Ground-state bootstrap of a soft mode with two components

On the whole of ℝ², with ħ = 1, H = ½(p_x² + p_y²) + V and
  V = (x² + y²) + (x² + y²)² − 3x²y² + 0.25(x² + y²)³ + 2x.
Bound the ground energy E₀ on both sides.

Bounds, including derived ones, are rounded outwards (lower ones down, upper ones up). Widths and growth factors come from the printed numbers, and keep two significant digits.

Expanded, V = 0.25x⁶ + 0.75x⁴y² + 0.75x²y⁴ + 0.25y⁶ + x⁴ − x²y² + y⁴ + x² + y² + 2x. The ground state is invariant under y → −y. The partial derivatives of V are
  V_x = 1.5x⁵ + 3x³y² + 1.5xy⁴ + 4x³ − 2xy² + 2x + 2
  V_y = 1.5x⁴y + 3x²y³ + 1.5y⁵ − 2x²y + 4y³ + 2y
Stationarity, ⟨[H, O]⟩ = 0, gives
  O = xp_x: ⟨p_x²⟩ = 1.5⟨x⁶⟩ + 3⟨x⁴y²⟩ + 1.5⟨x²y⁴⟩ + 4⟨x⁴⟩ − 2⟨x²y²⟩ + 2⟨x²⟩ + 2⟨x⟩
  O = yp_y: ⟨p_y²⟩ = 1.5⟨x⁴y²⟩ + 3⟨x²y⁴⟩ + 1.5⟨y⁶⟩ − 2⟨x²y²⟩ + 4⟨y⁴⟩ + 2⟨y²⟩
  O = p_x: 1.5⟨x⁵⟩ + 3⟨x³y²⟩ + 1.5⟨xy⁴⟩ + 4⟨x³⟩ − 2⟨xy²⟩ + 2⟨x⟩ + 2 = 0
So E₀ = ⟨ε⟩, with ε = x⁶ + 3x⁴y² + 3x²y⁴ + y⁶ + 3x⁴ − 3x²y² + 3y⁴ + 2x² + 2y² + 3x.

Every state has ⟨O†O⟩ ≥ 0, and the ground state also has ⟨O†[H, O]⟩ ≥ 0, as O cannot lower its energy. For O = ∂_x + W, with a polynomial W, these are ⟨P⟩ ≥ 0 and ⟨N⟩ ≥ 0, where
  P = xV_x + W² − W_x, N = ½V_xx − 2WV_x + 0.5|∇W|², and likewise in the other variables.

From below:
  O = ∂_x + 0.88 + 1.9x − 0.23x² + 0.06y² + 0.56x³ + 0.28xy²: P₁ = 1.8136x⁶ + 3.3136x⁴y² + 1.5784x²y⁴ − 0.2576x⁵ − 0.0616x³y² + 0.0336xy⁴ + 6.1809x⁴ − 0.9636x²y² + 0.0036y⁴ + 0.1116x³ + 0.7208xy² + 3.5252x² − 0.1744y² + 5.804x − 1.1256
  O = ∂_y + 1.9y − 0.15xy − 0.31x²y + 0.6y³: P₂ = 1.5961x⁴y² + 2.628x²y⁴ + 1.86y⁶ + 0.093x³y² − 0.18xy⁴ − 3.1555x²y² + 6.28y⁴ − 0.57xy² + 0.31x² + 3.81y² + 0.15x − 1.9
  ε − 0.498P₁ − 0.507P₂ − 0.002V_x = 0.0968272x⁶ + 0.5406045x⁴y² + 0.8815608x²y⁴ + 0.05698y⁶ + 0.1252848x⁵ − 0.0224742x³y² + 0.0715272xy⁴ − 0.0780882x⁴ − 0.9202887x²y² − 0.1857528y⁴ − 0.0635768x³ − 0.0659684xy² + 0.0872804x² + 0.1551812y² + 0.029558x + 1.5198488
This equals 1.516 + Σ vᵀGv, where the positive pivots of G's Gaussian elimination show that it is a sum of squares:
  v = (xy², x³, y², x², x, 1), G = [0.5895608, 0.08030225, 0.0357636, −0.0117, −0.214, −0.0224; 0.08030225, 0.0968272, 0.0004629, 0.0626424, −0.0661, −0.0148; 0.0357636, 0.0004629, 0.0028472, −0.00314435, −0.0105842, −0.0009094; −0.0117, 0.0626424, −0.00314435, 0.0541118, −0.0169884, −0.00729; −0.214, −0.0661, −0.0105842, −0.0169884, 0.1018604, 0.014779; −0.0224, −0.0148, −0.0009094, −0.00729, 0.014779, 0.0038488], pivots ≈ 0.59, 0.086, 4.5×10⁻⁴, 0.0042, 6.6×10⁻⁴, 9.1×10⁻⁴
  v = (y³, x²y, y), G = [0.05698, 0.146, −0.0943; 0.146, 0.38, −0.243; −0.0943, −0.243, 0.157], pivots ≈ 0.057, 0.0059, 6.2×10⁻⁴
Hence E₀ ≥ 1.516.

From above:
  O = ∂_x + 3.3x: N₃ = −9.9x⁶ − 19.8x⁴y² − 9.9x²y⁴ − 22.65x⁴ + 17.7x²y² + 0.75y⁴ − 7.2x² − y² − 13.2x + 6.445
  O = ∂_y + 3y: N₄ = −9x⁴y² − 18x²y⁴ − 9y⁶ + 0.75x⁴ + 16.5x²y² − 20.25y⁴ − x² − 6y² + 5.5
  −ε − 0.17N₃ − 0.19N₄ + 0.19V_x = 0.683x⁶ + 2.076x⁴y² + 2.103x²y⁴ + 0.71y⁶ + 0.285x⁵ + 0.57x³y² + 0.285xy⁴ + 0.708x⁴ − 3.144x²y² + 0.72y⁴ + 0.76x³ − 0.38xy² − 0.586x² − 0.69y² − 0.376x − 1.76065
This equals −2.3 + Σ vᵀGv:
  v = (xy², x³, y², x², x, 1), G = [3.427, 0.711, 0.1425, 0.246, −1.69, −0.123; 0.711, 0.683, 0.039, 0.1425, −0.601, −0.001; 0.1425, 0.039, 0.72, 0.118, −0.067, −0.345; 0.246, 0.1425, 0.118, 1.91, 0.381, −0.851; −1.69, −0.601, −0.067, 0.381, 1.116, −0.188; −0.123, −0.001, −0.345, −0.851, −0.188, 0.53935], pivots ≈ 3.4, 0.54, 0.71, 1.9, 0.0065, 0.031
  v = (y³, x²y), G = [0.71, −0.662; −0.662, 0.654], pivots ≈ 0.71, 0.037
Hence E₀ ≤ 2.3.

Give weight 1 to x and y and weight 3 to each momentum. Both conditions, for all O up to a total weight, and stationarity, for products of two such O, form a semidefinite program in the moments. Its least and greatest ⟨H⟩ bound E₀, and its duals are checked exactly. The width between the bounds is relative to the zero-point energy, E₀ − min V ≈ 2.25.

constraints | free moments | lower | upper | width | seconds
⟨V⟩ with position moments only | 15 | −0.7011 | none | — | 0.01
weight 3, without ⟨O†[H, O]⟩ ≥ 0 | 14 | 1.520 | none | — | 0.02
weight 3 (12 operators) | 19 | 1.520 | 1.93 | 0.18 | 0.04
weight 4 (21 operators) | 34 | 1.5467 | 1.5558 | 0.0040 | 0.08
weight 5 (33 operators) | 52 | 1.55217 | 1.55254 | 1.6×10⁻⁴ | 0.2
weight 6 (51 operators) | 70 | 1.5523119 | 1.5523220 | 4.5×10⁻⁶ | 0.8
weight 7 (75 operators) | 97 | 1.55231575 | 1.55231578 | 1.3×10⁻⁸ | 3

Trial states give E₀ ≤ 1.55319 (Hartree product) and E₀ ≤ 1.55231577 (44 oscillator states a variable). The bootstrap's upper bound passes the first at weight 5.

With constraints left out at weight 4, each bound's distance from the opposite end of the best interval, [1.55231575, 1.55231577], grows by the factor in brackets:

restriction | lower | upper
no O above weight 3 mixes variables | 1.531 (×3.8) | 1.647 (×27)
⟨O†O⟩ only without momenta | 0.48 (×190) | 1.96 (×120)
⟨O†O⟩ only to weight 3 | 1.520 (×5.8) | 1.87 (×91)
no O of weight 4 acts on x | 1.527 (×4.5) | 1.79 (×68)
no O of weight 4 acts on y | 1.525 (×4.9) | 1.74 (×54)

The same constraints bound other means. The further columns are uncertified.

mean of | certified at weight 4 | a loose optimum at weight 3, without ⟨O†[H, O]⟩ ≥ 0 | Hartree product state
x | [−0.3519, −0.3476] | −0.35 | −0.35
x² | [0.3128, 0.3167] | 0.32 | 0.31
y² | [0.2130, 0.2179] | 0.22 | 0.22
x²y² | [0.0655, 0.0700] | 0.078 | 0.068
x⁴ | [0.2348, 0.2432] | 0.25 | 0.24
p_x² | [1.339, 1.353] | 1.33 | 1.35

The covariance of x² and y² is in [−0.0036, 0.0034], which leaves its sign open. The variance of x is at least 0.188, so the dipole sum rule makes its polarizability at least 4 × 0.188² ≥ 0.141. The harmonic approximation min V + ½Σω, with min V ≈ −0.701 and ω ≈ 1.23, 2.60, gives 1.214, which is provably too low.